An exciton in an anisotropic sheet

The reduced masses along x and y are 1 and 4/3. In effective atomic units H = ½p_x² + 0.375p_y² − 1/r. Enclose E, the lowest level with even parity under x → −x and even parity under y → −y, in the 2D continuum.

Bounds are rounded outwards (lower ones down, upper ones up). Gaps and percentages come from the printed numbers.

Lowering every inverse mass to 0.75 leaves a Coulomb level with n = 1/2, so E ≥ −1/(2·0.75·0.5²) ≥ −2.667. From above, the trial function e^(−λr) with n, abs(m) = 1/2, 0 has ⟨H⟩ = 0.4375λ² − 2λ, and λ = 2.3 gives E ≤ −2.285.

To prove E ≥ ε, show that H − ε has no negative eigenvalue. For a share t of the kinetic energy, write H − ε = [t(p² + λ²)/2 − 1/r] + W. The bracket is diagonal in the Sturmians, which are Coulomb functions with the common exponent λ and ⟨1/r⟩ = 1. Its entries are tλn − 1, with n = radial nodes + |m| + ½, so only the first few are negative. W is a sum of squares ‖Xψ‖². Projecting each Xψ on a few Sturmians can only lower it, and leaves a finite matrix (Bazley–Fox).

Take t = 0.75, λ = 2.5 and ε = −2.344, so that W = 0.125p_x² + 0.00025. Drop the last term, which is positive. Let c₁ to c₁₂ be ψ's coefficients on (n, abs(m)) = (1/2, 0), (3/2, 0), (5/2, 0), (5/2, 2), (7/2, 0), (7/2, 2), (9/2, 0), (9/2, 2), (9/2, 4), (11/2, 0), (11/2, 2), (11/2, 4). The bracket is nonnegative on all others, and on these it gives
  −0.0625c₁² + 1.8125c₂² + 3.6875c₃² + 3.6875c₄² + 5.5625c₅² + 5.5625c₆² + 7.4375c₇² + 7.4375c₈² + 7.4375c₉² + 9.3125c₁₀² + 9.3125c₁₁² + 9.3125c₁₂².
Projected on n ≤ 9/2, the term in p_x² adds
  0.07292(c₁ + (6/7)c₂ − (5/14)c₃ − (25√3/28)c₄ − (1/2)c₅ − (√15/4)c₆ − (9/14)c₇ − (9√5/28)c₈ − (5/14)c₁₀ − (√105/28)c₁₁)²
  + 0.1339(c₂ + (3/4)c₃ + (√3/8)c₄ − (7/12)c₅ − (7√15/24)c₆ − (3/4)c₇ − (3√5/8)c₈ − (5/12)c₁₀ − (√105/24)c₁₁)²
  + 0.1758(c₃ + (√3/6)c₄ + (5/9)c₅ + (√15/18)c₆ − c₇ − (√5/2)c₈ − (5/9)c₁₀ − (√105/18)c₁₁)²
  + 0.1883(c₄ + (7√5/45)c₆ − (√15/15)c₈ − (2√105/15)c₉ − (√35/45)c₁₁ − (2√105/45)c₁₂)²
  + 0.1736(c₅ + (√15/10)c₆ − c₁₀ − (√105/10)c₁₁)²
  + 0.1823(c₆ − (√7/7)c₁₁ − (2√21/7)c₁₂)².
The sum has the diagonal 0.0104, 2.00, 3.95, 4.07, 5.85, 6.04, 7.72, 7.80, 7.79, 9.57, 9.62, 9.66. Eliminating c₁₂ down to c₁ gives the pivots 9.66, 9.61, 9.57, 7.79, 7.79, 7.70, 6.03, 5.84, 4.06, 3.93, 1.98, 0.0039. With no negative pivots, E ≥ −2.344.

Now every square is projected on n ≤ N + 1 and abs(m) ≤ max abs(m) + 1. The upper bound is Rayleigh–Ritz's on n ≤ N, with its own λ, and both are checked in interval arithmetic.
N | max abs(m) | functions | λ | t | lower | upper | gap/binding | seconds, given λ
1/2 | 0 | 1 | 2.5 | 0.74 | −2.43 | −2.285 | 0.063 | 0.06
3/2 | 1 | 2 | 2.5 | 0.74 | −2.364 | −2.285 | 0.034 | 0.05
5/2 | 2 | 4 | 2.5 | 0.74 | −2.340 | −2.3015 | 0.017 | 0.03
9/2 | 4 | 9 | 2.5 | 0.74 | −2.322 | −2.3040 | 0.0078 | 0.05
13/2 | 6 | 16 | 2.5 | 0.74 | −2.3143 | −2.30445 | 0.0043 | 0.04
19/2 | 9 | 30 | 2.5 | 0.73 | −2.3104 | −2.30460 | 0.0025 | 0.05
27/2 | 10 | 54 | 2.5 | 0.73 | −2.3079 | −2.30466 | 0.0014 | 0.04
39/2 | 12 | 98 | 2.5 | 0.73 | −2.3064 | −2.30468 | 7.5e-4 | 0.06
55/2 | 15 | 168 | 2.5 | 0.73 | −2.30555 | −2.30468 | 3.8e-4 | 0.09
79/2 | 19 | 310 | 2.5 | 0.73 | −2.30513 | −2.30468 | 2.0e-4 | 0.3
111/2 | 24 | 572 | 2.5 | 0.73 | −2.30492 | −2.30468 | 1.0e-4 | 0.9
The binding energy obeys 2.30468 ≤ −E ≤ 2.30492, and relative gaps use its lower end. The earlier lower bounds fall short of the best upper one by 16% (heaviest mass) and 1.7% (the worked projection).

At N = 79/2 and ε = −2.30513, W = 0.135p_x² + 0.01p_y² + 0.02388. Without the term in p_x², the bound is −2.71; without p_y², the bound is −2.336.

Keeping only the lowest angular momenta, at N = 79/2 and the same λ, with t searched afresh:
max abs(m) | its weight in ψ at N = 111/2 (uncertified) | lower | upper
0 | 0.9972 | −2.3067 | −2.285
2 | 0.0027 | −2.30513 | −2.30461
4 | 6.6e-6 | −2.30513 | −2.30468
6 | 2.0e-8 | −2.30513 | −2.30468
8 | 6.7e-11 | −2.30513 | −2.30468

The best Ritz function's moments (uncertified), with the first trial's in brackets, are ⟨1/r⟩ ≈ 4.61 (4.60), ⟨x²⟩ ≈ 0.159 (0.142), ⟨y²⟩ ≈ 0.125 (0.142), ⟨p_x²⟩ ≈ 2.37 (2.65) and ⟨p_y²⟩ ≈ 2.99 (2.65).

Varying the mass along y:
mass along y | binding at least | at most
0.4 | 1.2390 | 1.2396
14/15 | 1.9319 | 1.9322
4/3 | 2.3046 | 2.3050
28/15 | 2.7064 | 2.7072

The sector's lowest level of H + gp_y² is concave in g, and its slope is the mean ⟨p_y²⟩. So the chords between lower bounds at ±g and E ≤ −2.30468 enclose that mean.
g | lower at g | lower at −g | mean ≥ | ≤
0.1 | −2.05225 | −2.67390 | 2.5 | 3.7
0.01 | −2.27563 | −2.33535 | 2.90 | 3.07
0.001 | −2.30194 | −2.30791 | 2.74 | 3.23